24 spin-polarized electrons on Haldane's sphere at 2l = 30 with softened Coulomb repulsion in the n = 1 level

N = 24 spin-polarized electrons share the 31 orbitals of one Landau level on a sphere, a finite shell with l = 15. That is the value 2l = (5/4) N of the conjugate Laughlin ν = 4/5 state. With n_m the number of pairs of angular momentum 2l − m (m odd), and Haldane's pseudopotentials V_m as coefficients,
H = 0.2459 n₁ + 0.2178 n₃ + 0.1967 n₅ + 0.1808 n₇ + 0.1687 n₉ + 0.1593 n₁₁ + 0.152 n₁₃ + 0.1462 n₁₅ + 0.1416 n₁₇ + 0.1379 n₁₉ + 0.1351 n₂₁ + 0.1329 n₂₃ + 0.1312 n₂₅ + 0.1301 n₂₇ + 0.1296 n₂₉.
These are the rounded values for 1/√(r² + 9) (in units of e²/εℓ) in the n = 1 Landau level, with r the chord in magnetic lengths ℓ and radius √14. There is no neutralizing background. Bound the ground-state energy E.

Bounds are rounded outwards (lower ones down, upper ones up), and the certificate's constant down. Gaps come from the printed numbers.

The 15 numbers n_m ≥ 0 sum to 276. Spread evenly over the pair states they give 49.0469, the mean energy of all 2,629,575 states. The occupations 0111111111111000001111111111110 of the L_z orbitals give E ≤ 48.8578. An unrestricted determinant (0.3 s) gives E ≤ 48.8255. The best vector in 48,417 occupation states (26 s) gives E ≤ 48.8009. Gaps to the best upper bound are given as shares of the 0.2460 gained below that mean.

Minimizing ⟨H⟩ over mean n_m, under conditions that every state obeys, bounds E from below. The rank-k density multipole has the square G_k = 24 + 2 Σ R_k(m) n_m ≥ 0, where the 6j symbol in R_k(m) = 31(−1)^m{15 15 30−m; 15 15 k} makes it a polynomial in x = (30 − m)(31 − m)/480 − 1: R₁ = x, R₂ = (480 x² + x − 160)/319. The seven holes form h_m = n_m − (17/31) w_m ≥ 0 pairs in a channel of w_m states, so n₁ ≥ 1003/31, n₃ ≥ 935/31, n₅ ≥ 867/31 and so on.
With G₁ alone, the minimum 46.4704 has n₉ ≈ 266.34 and n₁₁ = 396/41, where R₁ ≈ −0.038, −0.208 and G₁ = 0. Dually, with rounded multipliers, every V_m ≥ 0.1707 + 0.0550 R₁, and Σ R_k n_m ≥ −12, so E ≥ 276·0.1707 − 12·0.0550 ≥ 46.4532.
With G₁ and G₂ alone, the minimum 48.3180 has n₅ ≈ 118.54, n₇ ≈ 89.74 and n₂₉ ≈ 67.73, where R₂ ≈ −0.312, −0.467, 0.988 and G₁ = G₂ = 0. Dually, again with rounded multipliers, every V_m ≥ 0.1786 + 0.0654 R₁ + 0.0163 R₂, so E ≥ 276·0.1786 − 12·0.0817 ≥ 48.3132.
With G₁, …, G₃ alone, the minimum 48.7595 has n₃ ≈ 81.31, n₅ ≈ 62.14, n₁₅ ≈ 12.68 and n₁₇ ≈ 119.87, where R₃ ≈ −0.388, −0.426, 0.440, 0.337 and G₁ = G₂ = G₃ = 0.
With G₁, …, G₄ alone, the minimum 48.7827 has n₁ ≈ 43.45, n₅ ≈ 17.90, n₇ ≈ 113.13, n₁₁ ≈ 5.79 and n₁₉ ≈ 95.74, where R₄ ≈ −0.174, −0.042, 0.289, 0.230, −0.393 and G₁ = G₂ = G₃ = G₄ = 0.
Each row gives the bound, and the multipole that its minimum violates most, both from unrounded n_m.
conditions | E ≥ | gap | worst multipole | time
G_k, k ≤ 1 | 46.4704 | 947% | G₂ = −251 | <1 ms
G_k, k ≤ 2 | 48.3180 | 196% | G₃ = −249 | <1 ms
G_k, k ≤ 3 | 48.7595 | 17% | G₄ = −155 | <1 ms
G_k, k ≤ 4 | 48.7827 | 7.4% | G₇ = −96 | <1 ms
G_k, k ≤ 5 | 48.7827 | 7.4% | G₇ = −96 | 1 ms
G_k, k ≤ 6 | 48.7836 | 7.0% | G₉ = −102 | 1 ms
G_k, k ≤ 8 | 48.7839 | 6.9% | G₉ = −99 | 2 ms
G_k, k ≤ 10 | 48.7858 | 6.1% | G₁₇ = −69 | 3 ms
G_k, k ≤ 12 | 48.7868 | 5.7% | G₁₇ = −53 | 5 ms
G_k, k ≤ 16 | 48.7870 | 5.7% | G₁₇ = −48 | 10 ms
G_k, k ≤ 20 | 48.7885 | 5.0% | G₂₇ = −8.6 | 20 ms
G_k, k ≤ 28 | 48.7888 | 4.9% | G₂₉ = −0.59 | 20 ms
G_k, k ≤ 30 | 48.7888 | 4.9% | all ≥ 0 | 20 ms
all G_k, holes | 48.7919 | 3.7% | all ≥ 0 | 40 ms
Onsager's choice, subtracting the potential's own multipole expansion, gives 48.7758 (gap 10%).

A rounded certificate for the full linear program subtracts
0.033159 G₁ + 0.009268 G₂ + 0.001569 G₃ + 0.000046 G₆ + 0.000033 G₇ + 0.000065 G₁₂ + 0.000005 G₁₈ + 0.002226 h₁ + 0.000649 h₃ + 0.000001 h₅ + 0.000034 h₁₁ + 0.000066 h₁₃ + 0.000032 h₁₇ + 0.000011 h₂₇
from H, leaving the constant −0.9653456 and pair energies ≥ 0.1802791. So E ≥ 276·0.1802791 − 0.9653456 ≥ 48.7916. The best trial state's excess of 0.0093 over that sits, by unrounded values, in G₃ (44%), G₂ (39%), G₁₂ (6%) and G₆ (3%), with the other 8% in smaller terms. The unrounded certificate, which isn't printed, proves the stronger 48.7919.

For cubic O, O†O + OO† has no three-body part, so it constrains the n_m too. Its positivity for O = a†a†a† (T1: 41 blocks up to 5×5, 60 ms) leaves the bound as it is. Adding O = a†a†a (T2: 45 blocks up to 15×15, 0.2 s) gives 48.7972 (gap 1.5%). In all, 48.7972 ≤ E ≤ 48.8009, with the lower bound from the run with T2, whose own certificate isn't printed.

The mean n_m for m ≤ 19 at each optimum, and the structure factor from all the unrounded n_m (uncertified):
m | x | spread evenly | linear program | + T1, T2 | best trial
1 | 0.81 | 35.02 | 32.35 | 32.35 | 32.36
3 | 0.58 | 32.65 | 30.16 | 30.16 | 30.29
5 | 0.35 | 30.27 | 27.97 | 32.18 | 32.55
7 | 0.15 | 27.90 | 39.35 | 30.20 | 29.96
9 | −0.04 | 25.52 | 23.91 | 26.79 | 26.23
11 | −0.21 | 23.15 | 21.39 | 23.49 | 23.05
13 | −0.36 | 20.77 | 19.19 | 20.39 | 20.40
15 | −0.50 | 18.40 | 17.42 | 17.76 | 18.08
17 | −0.62 | 16.03 | 14.81 | 15.44 | 15.94
19 | −0.73 | 13.65 | 15.75 | 13.42 | 13.79
G_k/24 for k = 1, …, 12, linear program: 0, 0, 0, 0.53, 0.75, 0, 0, 0.34, 0.53, 0.49, 0.07, 0.
+ T1, T2: 0.00, 0.01, 0.06, 0.55, 0.40, 0.27, 0.22, 0.24, 0.29, 0.32, 0.34, 0.32.
Best trial: 0.00, 0.02, 0.11, 0.43, 0.46, 0.28, 0.21, 0.23, 0.28, 0.33, 0.34, 0.33.

Adding ⟨H⟩ ≤ 48.801 and extremizing each quantity proves that every ground state has 32.35 ≤ ⟨n₁⟩ ≤ 33.08, 30.16 ≤ ⟨n₃⟩ ≤ 32.24, 2.96 ≤ ⟨G₅⟩ ≤ 16.22 and G₁ ≤ 0.115. As L(L + 1) = 240 G₁, its angular momentum is L ≤ 4, out of a possible 84.